A lower bound on the ³P energy of Cr²²⁺, starting from three moments of the distance between electrons

In Cr²²⁺, N = 2 electrons move around a fixed nucleus of charge Z = 24. In atomic units their nonrelativistic Hamiltonian is H = h₁ + h₂ + 1/r₁₂, with h = −½∇² − Z/r. We bound E, the lowest energy with total spin S = 1, orbital angular momentum L = 1 and even parity, in the continuum and not just in a basis set. H conserves those and the z components of S and L, so we fix them all. States and levels of H always mean those of this sector. Working is shown rounded, but the final bounds have been verified in interval arithmetic from the exact integrals. Bounds on E are rounded outwards, and the windows between them come from the printed numbers. Some other working uses unrounded values, so its last digits may not match, and a number printed as zero may only be small.

Shells and pairs
The levels of h are −Z²/2n², which is −288 for the K shell (1s) and −72 for the L shell (2s and 2p). Call everything orthogonal to them external, or X. There h ≥ −Z²/18 = −32.000. With one K electron, the remaining one would need l = 1, which has odd parity. Two K electrons can only make ¹S. The lowest occupation of the shells is L², with a one-electron energy of −(1/4)Z² = −144. Its only ³P term comes from the configuration 2p².

The mean of any function of r₁₂ in a pair state is a combination of the direct and exchange radial integrals F^k and G^k of its k-th Legendre component. For Z = 1 these are:
integral | r₁₂ | 1/r₁₂ | 1/r₁₂²
F⁰(2p,2p) | 1815/256 | 93/512 | 11/210
F²(2p,2p) | −165/256 | 45/512 | 2/21

They scale as 1/Z, Z and Z². Here are the pair states at Z = 24, with the mean number of pairs that the ³P term has in each.
pair | number | integrals | ⟨r₁₂⟩ | ⟨1/r₁₂⟩ | ⟨1/r₁₂²⟩
2p² ³P | 1 | F⁰ − (1/5)F² | 0.3008 | 3.938 | 19.20

The upper bound
Summed over the pairs, the repulsion is 3.938, so the hydrogenic state has the energy −140.062. With Z − q in place of Z in its orbitals, it has −(1/4)(Z² − q²) + 0.1641(Z − q). That is least at q = 0.328, and gives E ≤ −140.089.

A first lower bound
Bazley's inequality says that 1/r₁₂ ≥ Π(Π r₁₂ Π)⁻¹Π for any projector Π on pair states. Take Π to project on the LL pair states. The resulting Hamiltonian conserves the occupation of the shells. A pair within Π keeps a repulsion of 1/⟨r₁₂⟩. All other pairs keep nothing.

In L² the repulsion kept is 3.325, which gives an energy of −140.675. Each other occupation that occurs in the sector has a floor under its energy.
occupation | floor
LX | −104.000
X² | −64.000
Every floor is higher, so E ≥ −140.676.

Spending the spare energy
The other occupations have energy to spare, and we can trade it for more repulsion in the lowest one. Write V = 1/r₁₂, W = Π(Π r₁₂ Π)⁻¹Π and Q = 1 − Π. Bazley's inequality loses Δ = ΠVΠ − W. For any operator Y, expanding (1 − r₁₂Y)†V(1 − r₁₂Y) ≥ 0 gives V ≥ Y + Y† − Y†r₁₂Y. With Y = (1 − τ)W + τVΠ, that is V ≥ ΠVΠ − (1 − τ)²Δ + τ(QVΠ + ΠVQ). The last term takes the pair out of Π, and we remove it by completing a square with any κ > 0:
V ≥ ΠVΠ − (1 − τ)²Δ − τ²σ²/κ − κQ, where σ² = ΠV²Π − (ΠVΠ)².
The best τ is Δκ/(Δκ + σ²), which recovers τΔ. In return, a pair that is outside Π now attracts with strength κ.

For example, 2p² ³P has Δ = 3.938 − 1/0.3008 = 0.613 and σ² = 19.20 − 3.938² = 3.70. For small κ a class of pairs recovers about κΔ²/σ². Q can be divided as well. Let a pair with both electrons external pay κ′ in place of κ. If σ′² is the share of σ² that comes from such states, then σ²/κ becomes (σ² − σ′²)/κ + σ′²/κ′. Finding σ′² takes further exact integrals, beyond the three moments. Summed over the pairs:
pairs | Δ | σ² | σ′² | Δ²/σ²
LL | 0.613 | 3.70 | 2.08 | 0.10

Each other occupation pays for every pair whose removal leaves the same shells as removing a pair from L². Its spare energy, the height of its floor above −140.675, has to cover both that payment and the gain in the bound.
occupation | spare energy | payment
LX | 36.68 | κ
X² | 76.68 | κ′

We optimize the prices in several forms, to two digits, and note which occupation has the least left over.
form | κ | κ′ | least left over | gain
all equal | 36 | 36 | LX | 0.525
all free | 36 | 76 | LX | 0.548

The proof
LL pairs: σ²/κ is 1.62/36 + 2.08/76 = 0.0723, so take τ = 0.89 ≈ 0.613/(0.613 + 0.0723). The loss is 0.11²·0.613 + 0.89²·0.0723 = 0.0647.
So L² keeps a repulsion of 3.938 − 0.065 = 3.873, for an energy of −140.127. After paying, the lowest other floors are −104.000 − 36 = −140.000 for LX and −64.000 − 76 = −140.000 for X².

Result
−140.128 ≤ E ≤ −140.089. The window of 0.039 is 0.99% of the hydrogenic state's repulsion, where Bazley's inequality alone left 0.587.